A local energy with a node for a Coulomb-plus-linear potential in four dimensions

(a) A particle in four dimensions has H = −∇² + V with V = r/2 − 6/r (ħ²/2m = 1). E₀ < E₁ < … are its levels among radial states. Bound the excited level E₁.
(b) As in (a), with V = 4r − 6/r.
(c) As in (a), with V = 9r − 6/r.

Bounds are rounded outwards (lower ones down, upper ones up). Gaps and percentages come from the rounded numbers as printed.

(a) Here ∇²ψ = ψ″ + 3ψ′/r, with weight r³.

Let ξ = P exp(−∫W dr) have one node. States that vanish at ξ's node form a subspace of codimension one, on which Barta's argument works on each side, so E₁ ≥ inf U with U = Hξ/ξ = V + div W − W² + (2WP′ − ∇²P)/P and div W = W′ + 3W/r. W is chosen to cancel the pole, and primes mean d/dr.

Take P = r − 1 and W = 3/2. Then
  2WP′ − ∇²P = 3 − 3/r = (3/r)(r − 1)
  V + div W − W² = r/2 − 9/4 − 3/(2r)
  U = r/2 − 9/4 + 3/(2r)
  r(U + 15/28) = r²/2 − 12r/7 + 3/2 = (1/2)(r − 12/7)² + 3/98 ≥ 0
so E₁ ≥ −15/28 > −0.54.

Upper bound. The eigenvalues of H on any two-dimensional subspace, its Ritz values, lie above E₀ and E₁ in turn. Take φ = r^(1/3) e^(−5r/3) and the orthogonal χ = (r − 7/5)φ. Matrix elements are taken as (g, Hh) = ∫(g′h′ + Vgh). Averaging over the normalized φ², ⟨rⁿ⁺¹⟩/⟨rⁿ⟩ = (3n + 14)/10, so ⟨1/r²⟩ = 25/22, ⟨1/r⟩ = 10/11, ⟨r⟩ = 7/5, ⟨r²⟩ = 119/50 and ⟨r³⟩ = 119/25. Then
  (φ, Hφ) = ⟨r/2 + 25/9 − 64/(9r) + 1/(9r²)⟩ = 7/10 + 25/9 − 640/99 + 25/198 = −472/165
  (φ, Hχ) = ⟨r²/2 + 187r/90 − 38/3 + 52/(5r) − 7/(45r²)⟩ = 119/100 + 1309/450 − 38/3 + 104/11 − 35/198 = 71/100
  (χ, Hχ) = ⟨r³/2 + 62r²/45 − 7759r/450 + 159/5 − 3416/(225r) + 49/(225r²)⟩ = 119/50 + 3689/1125 − 54313/2250 + 159/5 − 6832/495 + 49/198 = −129/550
  ‖χ‖² = ⟨r² − 14r/5 + 49/25⟩ = 119/50 − 98/25 + 49/25 = 21/50
The Ritz values solve (E + 472/165)(E + 43/77) = 5041/4200, so E₀ ≤ −359/210 − √((2659/2310)² + 5041/4200) < −3.29 and E₁ ≤ −359/210 + √((2659/2310)² + 5041/4200) < −0.12.

So −0.54 ≤ E₁ ≤ −0.12, a gap of 12% of the spacing E₁ − E₀ (3.37). Numerically (uncertified) E₁ ≈ −0.145. On the same scale the lower bound misses it by 12%, and the upper by 0.74%.

(b) Take P = r − 2/3 and W = 9/4. Then
  2WP′ − ∇²P = 9/2 − 3/r = (9/(2r))(r − 2/3)
  V + div W − W² = 4r − 81/16 + 3/(4r)
  U = 4r − 81/16 + 21/(4r)
  r(U − 4) = 4r² − 145r/16 + 21/4 = 4(r − 145/128)² + 479/4096 ≥ 0
so E₁ ≥ 4.

Upper bound. Take φ = √r·e^(−5r/2) and the orthogonal χ = (r − 1)φ. Averaging over the normalized φ², ⟨rⁿ⁺¹⟩/⟨rⁿ⟩ = (n + 5)/5, so ⟨1/r²⟩ = 25/12, ⟨1/r⟩ = 5/4, ⟨r⟩ = 1, ⟨r²⟩ = 6/5 and ⟨r³⟩ = 42/25. Then
  (φ, Hφ) = ⟨4r + 25/4 − 17/(2r) + 1/(4r²)⟩ = 4 + 25/4 − 85/8 + 25/48 = 7/48
  (φ, Hχ) = ⟨4r² + 9r/4 − 69/4 + 37/(4r) − 1/(4r²)⟩ = 24/5 + 9/4 − 69/4 + 185/16 − 25/48 = 101/120
  (χ, Hχ) = ⟨4r³ − 7r²/4 − 22r + 61/2 − 10/r + 1/(4r²)⟩ = 168/25 − 21/10 − 22 + 61/2 − 25/2 + 25/48 = 1369/1200
  ‖χ‖² = ⟨r² − 2r + 1⟩ = 6/5 − 2 + 1 = 1/5
The Ritz values solve (E − 7/48)(E − 1369/240) = 10201/2880, so E₀ ≤ 117/40 − √((667/240)² + 10201/2880) < −0.43 and E₁ ≤ 117/40 + √((667/240)² + 10201/2880) < 6.29.

So 4.00 ≤ E₁ ≤ 6.29, a gap of 34% of the spacing E₁ − E₀ (6.75). Numerically (uncertified) E₁ ≈ 6.118. On the same scale the lower bound misses it by 31%, and the upper by 2.5%.

(c) Take P = r − 1/2 and W = 3. Then
  2WP′ − ∇²P = 6 − 3/r = (6/r)(r − 1/2)
  V + div W − W² = 9r − 9 + 3/r
  U = 9r − 9 + 9/r
  r(U − 9) = 9r² − 18r + 9 = 9(r − 1)² ≥ 0
so E₁ ≥ 9.

Upper bound. Take φ = √r·e^(−3r) and the orthogonal χ = (r − 5/6)φ. Averaging over the normalized φ², ⟨rⁿ⁺¹⟩/⟨rⁿ⟩ = (n + 5)/6, so ⟨1/r²⟩ = 3, ⟨1/r⟩ = 3/2, ⟨r⟩ = 5/6, ⟨r²⟩ = 5/6 and ⟨r³⟩ = 35/36. Then
  (φ, Hφ) = ⟨9r + 9 − 9/r + 1/(4r²)⟩ = 15/2 + 9 − 27/2 + 3/4 = 15/4
  (φ, Hχ) = ⟨9r² + 3r/2 − 39/2 + 33/(4r) − 5/(24r²)⟩ = 15/2 + 5/4 − 39/2 + 99/8 − 5/8 = 1
  (χ, Hχ) = ⟨9r³ − 6r² − 95r/4 + 57/2 − 15/(2r) + 25/(144r²)⟩ = 35/4 − 5 − 475/24 + 57/2 − 45/4 + 25/48 = 83/48
  ‖χ‖² = ⟨r² − 5r/3 + 25/36⟩ = 5/6 − 25/18 + 25/36 = 5/36
The Ritz values solve (E − 15/4)(E − 249/20) = 36/5, so E₀ ≤ 81/10 − √((87/20)² + 36/5) = 81/10 − 9√129/20 < 2.99 and E₁ ≤ 81/10 + √((87/20)² + 36/5) = 81/10 + 9√129/20 < 13.22.

So 9.00 ≤ E₁ ≤ 13.22, a gap of 42% of the spacing E₁ − E₀ (10.0). Numerically (uncertified) E₁ ≈ 12.836. On the same scale the lower bound misses it by 38%, and the upper by 3.8%.